Weighted cluster bounds for the t–J model on a chain with four-rings, hexagons and five sites per cell at n = 7/10

Spin-½ electrons move on an infinite one-dimensional lattice with sites A, B, C, D and E in each cell, and the operators c are projected so that no site is doubly occupied. Each cell's bonds, with the far end's cell offset in brackets, are of four types:
  α: A–C, B–D
  β: A–D, B–C
  γ: C–E, D–E
  δ: C–A(1), D–B(1)
Coordination numbers are 3 for A and B, 4 for C and D, and 2 for E.

  H = Σ_bonds [−t T_ij + J(S_i·S_j − (1/4) n_i n_j)],

with T_ij = Σ_σ (c†_iσ c_jσ + h.c.), n_i = n_i↑ + n_i↓ and S_i the spin at i. Here t = 1 and J = 0.5. There are n = 7/10 electrons per site, or 7/2 per cell, and e is the ground-state energy per site. How well do clusters of 2 to 10 sites bound e from below?

Bounds are rounded outwards (lower ones down, upper ones up), and levels are rounded down unless marked “about”; a tiny safety margin can shift even round values. Unless stated otherwise, gaps and percentages come from the printed numbers.

Single bonds. Sharing each site's terms equally among its bonds writes H − μ Σ n_i, with μ = 1.6, as a sum of two-site operators h.
  α, 2 per cell (1 = A, 2 = C): h = −T_12 + 0.5 S_1·S_2 − 0.125 n_1 n_2 − (8/15) n_1 − 0.4 n_2. With N = 0 to 2 electrons the lowest levels are 0, −7/15 − (1/15)√226 ≥ −1.4689 and −43/30.
  β, 2 per cell (1 = A, 2 = D): the same h as α.
  γ, 2 per cell (1 = C, 2 = E): h = −T_12 + 0.5 S_1·S_2 − 0.125 n_1 n_2 − 0.4 n_1 − 0.8 n_2. The levels are 0, −0.6 − 0.2√26 ≥ −1.6199 and −1.7.
  δ, 2 per cell (1 = C, 2 = A): h = −T_12 + 0.5 S_1·S_2 − 0.125 n_1 n_2 − 0.4 n_1 − (8/15) n_2. The levels are 0, −7/15 − (1/15)√226 ≥ −1.4689 and −43/30.
A cell has ⟨Σ n_i⟩ = 3.5, so e ≥ [2 × (−1.4689) + 2 × (−1.4689) + 2 × (−1.7) + 2 × (−1.4689) + 1.6 × 3.5]/5 ≥ −1.3227.

Upper bounds come from trial states. Uncorrelated sites, filled at random, have energy −0.098. A Fermi sea with one fixed spin direction on each site in a quadrupled cell (a net spin of 0.15 per site, densities that differ by up to 0.28 on equivalent sites) gives e ≤ −0.6352. Matrix-product states of bond dimension 16, 40 and 100 give e ≤ −0.8064, −0.8138 and −0.8153. A gap is the distance from a lower bound to −0.8153, relative to the energy −0.098 + 0.8153 = 0.7173 gained over the uncorrelated sites.

Anderson's clusters. Averaging a ground state over the lattice's symmetries keeps its energy and gives equivalent terms equal means. The equivalent sites are A ~ B and C ~ D. So if a cluster operator h has the same total coefficient, for each type of term, as one cell of H − μ Σ n_i, then 5e − 3.5μ = ⟨h⟩, which is at least the lowest level λ of h over all sectors of particle number and Sᶻ. Each bound has its own best μ, and a cluster's means refer to a mixture of the lowest states of h with the right density. Several clusters (I, II, …) may share h, and then their λ add. In equal sharing, each of them counts once for every symmetric copy that it has per cell. The table gives the lower bound on e when each total is shared equally, and when the shares are optimized. Sites are named by position, so B1 is site B of cell 1.
row | sites | shape | bonds | largest sector | equal weights | optimized | gap | seconds
(a) | A0 B0 C0; C0 E0 A1 | path; path | 1α 1β; 1γ 1δ | 6 | −1.2734 | −1.2720 | 64% | <0.1
(b) | A0 C0 D0; C0 E0 A1 | path; path | 1α 1β; 1γ 1δ | 6 | −1.2847 | −1.2744 | 64% | <0.1
(c) | A0 C0 D0 E0; C0 D0 E0 A1 | 4-ring; path | 1α 1β 2γ; 2γ 1δ | 12 | −1.1880 | −1.1025 | 40% | 0.1
(d) | C0 A1 C1 D1; A0 C0 D0 E0 | star; 4-ring | 1α 1β 1δ; 1α 1β 2γ | 12 | −1.0814 | −1.0444 | 32% | 0.1
(e) | A0 C0 D0 E0 A1 | 4-ring, one dangling site | 1α 1β 2γ 1δ | 30 | −1.0403 | −1.0157 | 28% | 0.1
(f) | C0 A1 C1 D1 E1 | 4-ring, one dangling site | 1α 1β 2γ 1δ | 30 | −1.0080 | −1.0080 | 27% | <0.1
(g) | A0 B0 C0 D0 E0 A1 | three 4-rings, one dangling site | 2α 2β 2γ 1δ | 90 | −0.9529 | −0.9128 | 14% | 0.3
(h) | A0 B0 C0 D0 E0 A1 B1 | three 4-rings, two dangling sites | 2α 2β 2γ 2δ | 210 | −0.8967 | −0.8939 | 11% | 0.2
(i) | C0 D0 E0 A1 B1 C1 D1 E1 | three 4-rings, two 6-rings | 2α 2β 4γ 2δ | 560 | −0.9080 | −0.8980 | 12% | 0.6
(j) | C0 A1 B1 C1 D1 E1 A2 B2 | three 4-rings, three dangling sites | 2α 2β 2γ 3δ | 560 | −0.9028 | −0.8687 | 7.4% | 0.7
(k) | A0 B0 C0 D0 E0 A1 B1 C1 D1 | four 4-rings, six 6-rings | 4α 4β 2γ 2δ | 1680 | −0.9083 | −0.8725 | 8.0% | 1
(l) | A0 B0 C0 D0 E0 A1 B1 C1 D1 E1 | six 4-rings, six 6-rings | 4α 4β 4γ 2δ | 4200 | −0.8838 | −0.8564 | 5.7% | 6
With equal weights (i), (j) and (k) each lose to some smaller cluster. Optimized, (j) with 8 sites beats every equal-weight row. At equal size, optimized (j) beats (i) despite having fewer bonds.

Number the sites as listed, from 1. Row (a) has bonds α 13, β 23 in I and γ 12, δ 13 in II. Its optimized weights, at μ = 2.24, round to
  h on I = −2 T_13 − 2 T_23 + S_1·S_3 + S_2·S_3 − 0.25 n_1 n_3 − 0.25 n_2 n_3 − 1.49 n_1 − 1.49 n_2 − 2.51 n_3.
  h on II = −2 T_12 − 2 T_13 + S_1·S_2 + S_1·S_3 − 0.25 n_1 n_2 − 0.25 n_1 n_3 − 1.5 n_3 − 1.97 n_1 − 2.24 n_2.
With 0, 1, 2, … electrons the lowest levels are about 0.00, −4.87, −6.993, −6.990 on I; 0.00, −4.77, −7.206, −7.210 on II. The proved minima give e ≥ [−6.9934 − 7.2101 + 2.24 × 3.5]/5 = −1.2727. A separate certificate, not shown, has less rounded coefficients, and its own minima over all particle numbers give −1.2720.

Row (e) has bonds α 12, β 13, γ 24 34, δ 25. Its optimized weights, at μ = 1.09, round to
  h = −2 T_12 − 2 T_13 − 1.09 T_24 − 0.91 T_34 − 2 T_25 + S_1·S_2 + S_1·S_3 + 0.8 S_2·S_4 + 0.2 S_3·S_4 + S_2·S_5 − 0.25 n_1 n_2 − 0.25 n_1 n_3 − 0.11 n_2 n_4 − 0.14 n_3 n_4 − 0.25 n_2 n_5 − 1.42 n_1 − 0.76 n_5 − 1.57 n_2 − 0.61 n_3 − 1.09 n_4.
The levels are about 0.00, −4.81, −7.87, −8.893, −8.895, −8.26. The proved minimum gives e ≥ [−8.8949 + 1.09 × 3.5]/5 ≥ −1.0160. A separate certificate with less rounded coefficients gives −1.0157.

Row (k) has bonds α 13 24 68 79, β 14 23 69 78, γ 35 45, δ 36 47. In its certificate, at μ = 0.89, h is the sum over rows of the coefficient times the average of the operators.
operators | equal share | mean at equal shares (uncertified) | optimized coefficient, rounded
T_ij on α bonds, total −2:
  T_13, T_24 | 1/2 | 0.29 | −1.66
  T_68, T_79 | 1/2 | 0.40 | −0.34
T_ij on β bonds, total −2:
  T_14, T_23 | 1/2 | 0.29 | −1.65
  T_69, T_78 | 1/2 | 0.40 | −0.35
S_i·S_j on α bonds, total 1:
  S_1·S_3, S_2·S_4 | 1/2 | −0.15 | 1.06
  S_6·S_8, S_7·S_9 | 1/2 | −0.18 | −0.06
n_i n_j on α bonds, total −0.25:
  n_1 n_3, n_2 n_4 | 1/2 | 0.47 | −0.52
  n_6 n_8, n_7 n_9 | 1/2 | 0.46 | 0.27
S_i·S_j on β bonds, total 1:
  S_1·S_4, S_2·S_3 | 1/2 | −0.15 | 1.06
  S_6·S_9, S_7·S_8 | 1/2 | −0.18 | −0.06
n_i n_j on β bonds, total −0.25:
  n_1 n_4, n_2 n_3 | 1/2 | 0.47 | −0.51
  n_6 n_9, n_7 n_8 | 1/2 | 0.46 | 0.26
n_i on A and B, total −1.78:
  n_1, n_2 | 1/2 | 0.84 | −0.38
  n_6, n_7 | 1/2 | 0.65 | −1.4
n_i on C and D, total −1.78:
  n_3, n_4 | 1/2 | 0.58 | −1.13
  n_8, n_9 | 1/2 | 0.75 | −0.65
The terms that leave no choice add −2(T_35 + T_45)/2 − 2(T_36 + T_47)/2 + (S_3·S_5 + S_4·S_5)/2 − 0.25(n_3 n_5 + n_4 n_5)/2 + (S_3·S_6 + S_4·S_7)/2 − 0.25(n_3 n_6 + n_4 n_7)/2 − 0.89 n_5.
The levels are about 0.00, −2.97, −5.24, −6.28, −7.00, −7.32, −7.477, −7.476, −7.39, −7.00. The proved minimum gives e ≥ [−7.4773 + 0.89 × 3.5]/5 ≥ −0.8725. Equal weights let ⟨n_1⟩ exceed ⟨n_6⟩ by 0.19, and the optimum brings both to about 0.64.

Reweighting (k) gains 0.0358, or 38% of its gap at equal weights. By the unrounded bounds of separate runs, reweighting only n_i gives 64% of that gain, only T_ij gives 13%, only S_i·S_j gives 1% and only n_i n_j gives under 1%. Reweighting all but n_i gives 57%, all but T_ij gives 71%, all but S_i·S_j gives 84% and all but n_i n_j gives 98%.

The gap 0.0572 of (k) splits among the terms of H by the difference of their uncertified means:
term | coefficient per site | mean in the bound | in the best trial state | part of the gap
T_ij on α bonds | −0.4 | 0.45648 | 0.36134 | 0.0381
T_ij on β bonds | −0.4 | 0.45648 | 0.36135 | 0.0381
T_ij on γ bonds | −0.4 | 0.21342 | 0.37118 | −0.0631
T_ij on δ bonds | −0.4 | 0.60198 | 0.49571 | 0.0425
S_i·S_j on α bonds | 0.2 | −0.11067 | −0.12805 | −0.0035
n_i n_j on α bonds | −0.05 | 0.36901 | 0.43659 | −0.0034
S_i·S_j on β bonds | 0.2 | −0.11068 | −0.12805 | −0.0035
n_i n_j on β bonds | −0.05 | 0.36901 | 0.43659 | −0.0034
S_i·S_j on γ bonds | 0.2 | −0.22572 | −0.16522 | 0.0121
n_i n_j on γ bonds | −0.05 | 0.58286 | 0.48090 | 0.0051
S_i·S_j on δ bonds | 0.2 | −0.04569 | −0.03695 | 0.0017
n_i n_j on δ bonds | −0.05 | 0.32925 | 0.40258 | −0.0037
These approximate parts add up to 0.0570.

Result: −0.8564 ≤ e ≤ −0.8153, a gap of 5.7%. The lower bound comes from row (l), by a separate certificate that is not shown. The best mean-field energy found, −0.6352, is too high by 0.1801 to 0.2212.